Weighted Anderson clusters for a spin-½ Heisenberg strip with one site, two triangles and one square per cell

Each site n ∈ ℤ has a spin Sₙ of length ½ (ħ = 1), and

H = Σₙ [0.75 (Sₙ·Sₙ₊₁ + Sₙ·Sₙ₊₃) − Sₙ·Sₙ₊₄].

Bound the ground-state energy per site, e, by sharing each coupling among its copies in a finite cluster, equally and then optimally.

Gaps and percentage ranges come from the printed, rounded bounds, and the ranges are rounded outwards (lower ends down, upper ends up).

If the translates of K add up to H, then e is at least K's lowest level. All bounds are verified and rounded outwards. On S₁…S₅, equal shares give

K = (3/16) (S₁·S₂ + S₂·S₃ + S₃·S₄ + S₄·S₅) + (3/8) (S₁·S₄ + S₂·S₅) − S₁·S₅.

The sectors of K begin at −0.894 for total spin ½ (5 multiplets), −0.512 for 3/2 (4) and 0.125 for 5/2 (1). So e ≥ −0.894.

On S₁…S₇, equal shares give

K = (1/8) (S₁·S₂ + S₂·S₃ + S₃·S₄ + S₄·S₅ + S₅·S₆ + S₆·S₇) + (3/16) (S₁·S₄ + S₂·S₅ + S₃·S₆ + S₄·S₇) − (1/3) (S₁·S₅ + S₂·S₆ + S₃·S₇).

The sectors of K begin at −0.832 for total spin ½ (14 multiplets), −0.646 for 3/2 (14), −0.333 for 5/2 (6) and 0.125 for 7/2 (1). So e ≥ −0.832.

The lowest multiplet has ⟨S₁·S₂⟩ = −0.39, ⟨S₂·S₃⟩ = −0.36, ⟨S₃·S₄⟩ = −0.33, ⟨S₄·S₅⟩ = −0.33, ⟨S₅·S₆⟩ = −0.36 and ⟨S₆·S₇⟩ = −0.39; ⟨S₁·S₄⟩ = −0.414, ⟨S₂·S₅⟩ = −0.449, ⟨S₃·S₆⟩ = −0.449 and ⟨S₄·S₇⟩ = −0.414; ⟨S₁·S₅⟩ = 0.244, ⟨S₂·S₆⟩ = 0.238 and ⟨S₃·S₇⟩ = 0.244. To first order, moving part of a positive coupling to a copy with a higher mean, or of a negative coupling to a copy with a lower mean, raises the level. Optimizing and rounding gives

K = 0.375 S₃·S₄ + 0.375 S₄·S₅ + 0.375 S₁·S₄ + 0.375 S₄·S₇ − S₂·S₆.

The sectors of K begin at −0.8125 for total spin ½, −0.8125 for 3/2, −0.8125 for 5/2 and 0.125 for 7/2. So e ≥ −0.8125.

Matrix-product states of bond dimension χ give e ≤ −0.676 (χ = 2), −0.714 (χ = 4), −0.729 (χ = 8), −0.733 (χ = 16) and −0.734 (χ = 32 to 48). For 8 of the 10 clusters tried, picked by their results, the table has the lower bound with equal shares, that level's total spin, and the bound with optimized shares. A gap is the distance to −0.734 as a fraction of |e| ≈ 0.734.

cluster | states | equal shares | total spin | gap | optimized | gap | time
S₁…S₅ | 32 | −0.894 | ½ | 22% | −0.893 | 22% | 0.01 s
S₁…S₆ | 64 | −0.901 | 0 | 23% | −0.893 | 22% | 0.01 s
S₁…S₇ | 128 | −0.832 | ½ | 13% | −0.8125 | 11% | 0.04 s
S₁…S₈ | 256 | −0.834 | 0 | 14% | −0.813 | 11% | 0.2 s
S₁…S₉ | 512 | −0.801 | ½ | 9.1% | −0.790 | 7.6% | 0.2 s
S₁…S₁₀ | 1024 | −0.805 | 0 | 9.7% | −0.790 | 7.6% | 4 s
S₁…S₁₁ | 2048 | −0.785 | ½ | 6.9% | −0.771 | 5.0% | 4 s
S₁…S₁₃ | 8192 | −0.776 | ½ | 5.7% | −0.763 (unconverged) | 4.0% | 9 s

So −0.763 ≤ e ≤ −0.734. The lower bound comes from the row S₁…S₁₃, by a separate certificate that is not printed. Optimized, S₁…S₁₁ already beats the −0.776 of 13 spins with equal shares. On S₁…S₁₁ optimizing gains 0.014. With the rest kept equal, reweighting Sₙ·Sₙ₊₁ and Sₙ·Sₙ₊₃ alone recovers 81% of the unrounded gain; Sₙ·Sₙ₊₄ alone, 19%.

On S₁…S₁₁, the rounded shares below, listed from left to right, prove e ≥ −0.771. At the optimum, some state of the lowest level gives all copies of a term one mean. The means are uncertified.

term | copies' means at equal shares | new shares | common mean at the optimum | trial state
Sₙ·Sₙ₊₁ | −0.40, −0.37, −0.34, −0.33, −0.33, −0.33, −0.33, −0.34, −0.37, −0.40 | −0.003, 0.001, 0.189, 0.138, 0.05, 0.05, 0.138, 0.189, 0.001, −0.003 | −0.353 | −0.344
Sₙ·Sₙ₊₃ | −0.40, −0.38, −0.38, −0.34, −0.34, −0.38, −0.38, −0.40 | 0.175, 0.019, 0.032, 0.149, 0.149, 0.032, 0.019, 0.175 | −0.354 | −0.332
Sₙ·Sₙ₊₄ | 0.24, 0.23, 0.24, 0.23, 0.24, 0.23, 0.24 | −0.059, 0.018, 0.087, −1.093, 0.088, 0.018, −0.059 | 0.240 | 0.228

The classical energy is −0.625, so fluctuations deepen it by 17.4 to 22.1%. Linear spin-wave theory gives −0.7239, above [−0.763, −0.734].